Certifying the spin gap of a 12-site piece of the triangular lattice in the attractive Hubbard model

The sites, with one orbital each, lie on a triangular grid:

   1
 2   3   4   5   6   7   8
       9  10  11      12

The 18 nearest-neighbour bonds are 1–2–…–8, 9–10–11, 1–3, 3–9, 4–9, 4–10, 5–10, 5–11, 6–11, 7–12 and 8–12. The Hamiltonian is H = −t Σ hᵢⱼ + U Σ nᵢ↑nᵢ↓, where hᵢⱼ = Σσ (c†ᵢσ cⱼσ + h.c.) hops along a bond. Here t = −1 and U = −2, so energies are in units of |t|.

For 12 electrons in this finite lattice model, E(S) is the lowest energy with total spin S. Which spin lies lowest, and by how much?

Bounds are rounded outwards (lower ones down, upper ones up). Gaps and percentages come from the rounded numbers.

The one-electron levels are −2.059, −1.893, −1.455, −1 (three times), −0.468, −0.100, 1.152, 2.008, 2.378 and 3.438, so 12 free electrons close a shell below a gap of 0.532. Lieb's theorem for attraction gives a singlet ground state, but not the size of the gap. The table has the first four of the seven possible spins.

S | multiplets | free electrons | E(S) ≤ (Lanczos vector)
0 | 226,512 | −16.81 | −23.865
1 | 382,239 | −16.28 | −22.874
2 | 196,625 | −15.38 | −21.213
3 | 44,044 | −13.23 | −18.035

The trial states suggest Δ = E(1) − E(0) ≈ 0.991, but a positive lower bound on Δ needs a lower bound on E(1) above −23.865. We minimize ⟨H⟩ over moments for which ⟨A†B⟩ is a positive semidefinite matrix, and verify the dual solution in interval arithmetic. The sector enters as ⟨A†Z⟩ = 0 for Z = Σnᵢ − 12 and the total Sᶻ − S and S⁺, which annihilate a multiplet's top state. Moments are averaged over the four permutations of the sites that preserve H. Rung 0 draws A and B from 1, cᵢσ, nᵢ, nᵢ↑nᵢ↓, cᵢ↑cᵢ↓ and the spins Sᵢ, and each later rung adds a family, all together with adjoints, spin-rotated images and i ↔ j.

rung | added | moments | seconds | E(0) ≥ | E(1) ≥ | Δ ≥ | Δ ≤
0 | – | 347 and 635 | 0.4 | −28.815 | −26.283 | −2.418 | 5.941
1 | nᵢ↓cᵢ↑ on the 12 sites | 486 and 913 | 0.6 | −24.650 | −23.742 | 0.123 | 1.776
2 | c†ⱼ↓cᵢ↑cᵢ↓ on the 18 bonds | 1343 and 2625 | 8.4 | −24.413 | −23.521 | 0.344 | 1.539

Rung 1 is the first to prove Δ > 0, and the last bracket is 121% as wide as the expected gap. For the other spins, rung 0 without the condition on S⁺ gives E(S) ≥ −23.383 for all S ≥ 2. So the ground state is a singlet, and these bounds put every other spin at least 0.344 higher. The differences of each rung's two lower bounds, 0.908 and 0.892 from rung 1 on, are only estimates. At rung 1, a rotation-invariant mixture with only ⟨S²⟩ ≥ 2 has 486 moments and gives E(1) ≥ −24.650, a loss of 0.908. Keeping Sᶻ = 1 but dropping the condition on S⁺ gives −23.742, with no loss at these digits.

Some uncertified moments at rung 2, beside the symmetry-averaged trial states', are:

moment | S = 0, optimum | S = 0, trial | S = 1, optimum | S = 1, trial
⟨Sᶻ₁⟩ | 0.000 | 0.000 | 0.058 | 0.032
⟨Sᶻ₃⟩ | 0.000 | 0.000 | 0.066 | 0.091
⟨Sᶻ₄⟩ | 0.000 | 0.000 | 0.115 | 0.124
⟨Sᶻ₅⟩ | 0.000 | 0.000 | 0.115 | 0.135
⟨Sᶻ₆⟩ | 0.000 | 0.000 | 0.083 | 0.042
⟨Sᶻ₇⟩ | 0.000 | 0.000 | 0.069 | 0.095
⟨Sᶻ₈⟩ | 0.000 | 0.000 | 0.058 | 0.033
⟨Sᶻ₉⟩ | 0.000 | 0.000 | 0.113 | 0.124
⟨h₁₂⟩ | −1.319 | −1.484 | −1.199 | −1.518
⟨h₁₃⟩ | −0.897 | −0.965 | −0.843 | −0.762
⟨h₃₄⟩ | −0.768 | −0.731 | −0.770 | −0.770
⟨h₃₉⟩ | −0.890 | −0.884 | −0.882 | −0.950
⟨h₄₅⟩ | −0.993 | −1.254 | −0.896 | −0.886
⟨h₄₉⟩ | −0.702 | −0.422 | −0.791 | −0.860
⟨h₄,₁₀⟩ | −0.526 | −0.378 | −0.609 | −0.567
⟨h₅₆⟩ | −0.672 | −0.577 | −0.740 | −0.730
electrons per orbital at −1.455 | 1.879 | 1.885 | 1.884 | 1.948
electrons per orbital at −1.000 | 1.724 | 1.927 | 1.573 | 1.615
electrons per orbital at −0.468 | 0.699 | 0.163 | 0.913 | 0.995
electrons per orbital at −0.100 | 0.265 | 0.140 | 0.488 | 0.138

For other values of U the first rungs give these lower bounds on Δ.

U | E(0) ≤ | E(1) ≤ | difference | rung 1 | rung 2
−8 | −53.138 | −48.388 | 4.750 | 2.220 | 2.934
1 | −13.925 | −13.537 | 0.388 | −0.028 | 0.055
2 | −11.461 | −11.178 | 0.283 | −0.792 | −0.609
4 | −7.801 | −7.597 | 0.204 | −1.889 | −1.654
8 | −4.417 | −4.239 | 0.178 | −2.140 | −1.982
16 | −2.327 | −2.230 | 0.097 | −1.441 | −1.381